Spectral gap of a quantum graph with ten vertices and 17 wires

The wires are AF, AI, BC, BH, HI of length 1; AB, AD, AE, BG, CE, CJ, DF, EG, EI of length 2; DE, FH, GI of length 3. The Hamiltonian is −d²/dx², with ψ continuous and outgoing slopes that add up to zero at each vertex, so λ₁ = 0. Bound the gap λ₂. Does deleting a wire raise it or lower it?

Bounds are rounded outwards (lower ones down, upper ones up). Percentages and ratios come from the printed bounds.

Cutting CJ disconnects the graph, so rearrangement compares it only with an interval of the same length 32 (Nicaise): λ₂ ≥ π²/1024 ≥ 0.00963.

From above, take ψ linear on each wire, with A = −3, B = 3, C = 7, D = −6, E = 0, F = −5, G = 2, H = 0, I = −1, J = 12.

wire | ℓ | ∫ψ′² | ∫ψ | ∫ψ²
AB | 2 | 18 | 0 | 6
AD | 2 | 9/2 | −9 | 42
AE | 2 | 9/2 | −3 | 6
AF | 1 | 4 | −4 | 49/3
AI | 1 | 4 | −2 | 13/3
BC | 1 | 16 | 5 | 79/3
BG | 2 | 1/2 | 5 | 38/3
BH | 1 | 9 | 3/2 | 3
CE | 2 | 49/2 | 7 | 98/3
CJ | 2 | 25/2 | 19 | 554/3
DE | 3 | 12 | −9 | 36
DF | 2 | 1/2 | −11 | 182/3
EG | 2 | 2 | 2 | 8/3
EI | 2 | 1/2 | −1 | 2/3
FH | 3 | 25/3 | −15/2 | 25
GI | 3 | 3 | 3/2 | 3
HI | 1 | 1 | −1/2 | 1/3
all | 32 | 749/6 | −6 | 1387/3

With its mean removed, λ₂ ≤ (749/6)/(1387/3 − (−6)²/32) = 2996/11069 ≤ 0.2707.

On all such functions, ∫ψ′² − 0.24∫ψ² has the diagonal (2.86, 2.52, 1.6, 0.7733, 1.453, 1.353, 0.7733, 1.933, 2.273, 0.34) and the off-diagonals −1.04 for ℓ = 1, −0.58 for ℓ = 2 and −0.4533 for ℓ = 3. Of its pivots 2.86, 2.40, 1.15, 0.648, 0.419, −2.55, 0.732, 1.88, 3.29, 0.071, one is negative, so these functions' gap exceeds 0.24. The rest of a general ψ vanishes at the vertices, adds its energy without a cross term, and costs at least π²/9. By Cauchy–Schwarz, 1/λ₂ ≤ 1/0.24 + 9/π², so λ₂ ≥ 0.1969. Dividing the wires into equal elements, the same two arguments give:

length | nodes | lower | upper | width/upper | time
1 | 25 | 0.2450 | 0.2513 | 2.5% | 2 ms
1/2 | 57 | 0.2458 | 0.2475 | 0.69% | 5 ms
1/4 | 121 | 0.24609 | 0.24649 | 0.16% | 10 ms
1/8 | 249 | 0.246151 | 0.246248 | 0.039% | 50 ms

On a wire of length ℓ, a solution of energy k² is fixed by its end values, which allows an exact count. The number of levels below k² is Σ⌊kℓ/π⌋ plus the number of negative Gaussian pivots of the vertex matrix with diagonal Σ cot kℓ and off-diagonals −1/sin kℓ.

Here every kℓ is below π, so only the pivots count.

k | pivots, A to J | count
0.49615 | 5.65, 4.75, 2.22, 1.12, 0.068, −98.9, 1.02, 3.34, 5.31, 2.4×10⁻⁵ | 1
0.49616 | 5.65, 4.75, 2.22, 1.12, 0.067, −99.3, 1.02, 3.34, 5.30, −4.7×10⁻⁵ | 2

The count alone gives 0.2461648 ≤ λ₂ ≤ 0.2461748, and its lower bound is 26 times the first one.

Deleting a wire removes both a connection and some length. The same count is repeated for each wire that lies on a loop.

deleted | trial ψ at its vertices | new λ₂ ≥ | new λ₂ ≤ | change of midpoint
CE | 7, 0 | 0.18859 | 0.18860 | −23%
AB | −3, 3 | 0.21003 | 0.21004 | −15%
DE | −6, 0 | 0.22473 | 0.22475 | −8.7%
FH | −5, 0 | 0.23525 | 0.23526 | −4.4%
BC | 3, 7 | 0.13554 | 0.13555 | −45%
AD | −3, −6 | 0.24720 | 0.24721 | +0.42%
AE | −3, 0 | 0.23236 | 0.23237 | −5.6%
BH | 3, 0 | 0.19912 | 0.19913 | −19%
GI | 2, −1 | 0.24119 | 0.24120 | −2.0%
AF | −3, −5 | 0.21576 | 0.21577 | −12%
AI | −3, −1 | 0.21816 | 0.21817 | −11%
EG | 0, 2 | 0.23778 | 0.23779 | −3.4%
BG | 3, 2 | 0.24790 | 0.24791 | +0.70%
DF | −6, −5 | 0.27084 | 0.27085 | +10%
EI | 0, −1 | 0.24430 | 0.24432 | −0.76%
HI | 0, −1 | 0.24344 | 0.24345 | −1.1%

Among these, the largest rise is 10%, for DF, and the largest fall is 45%, for BC.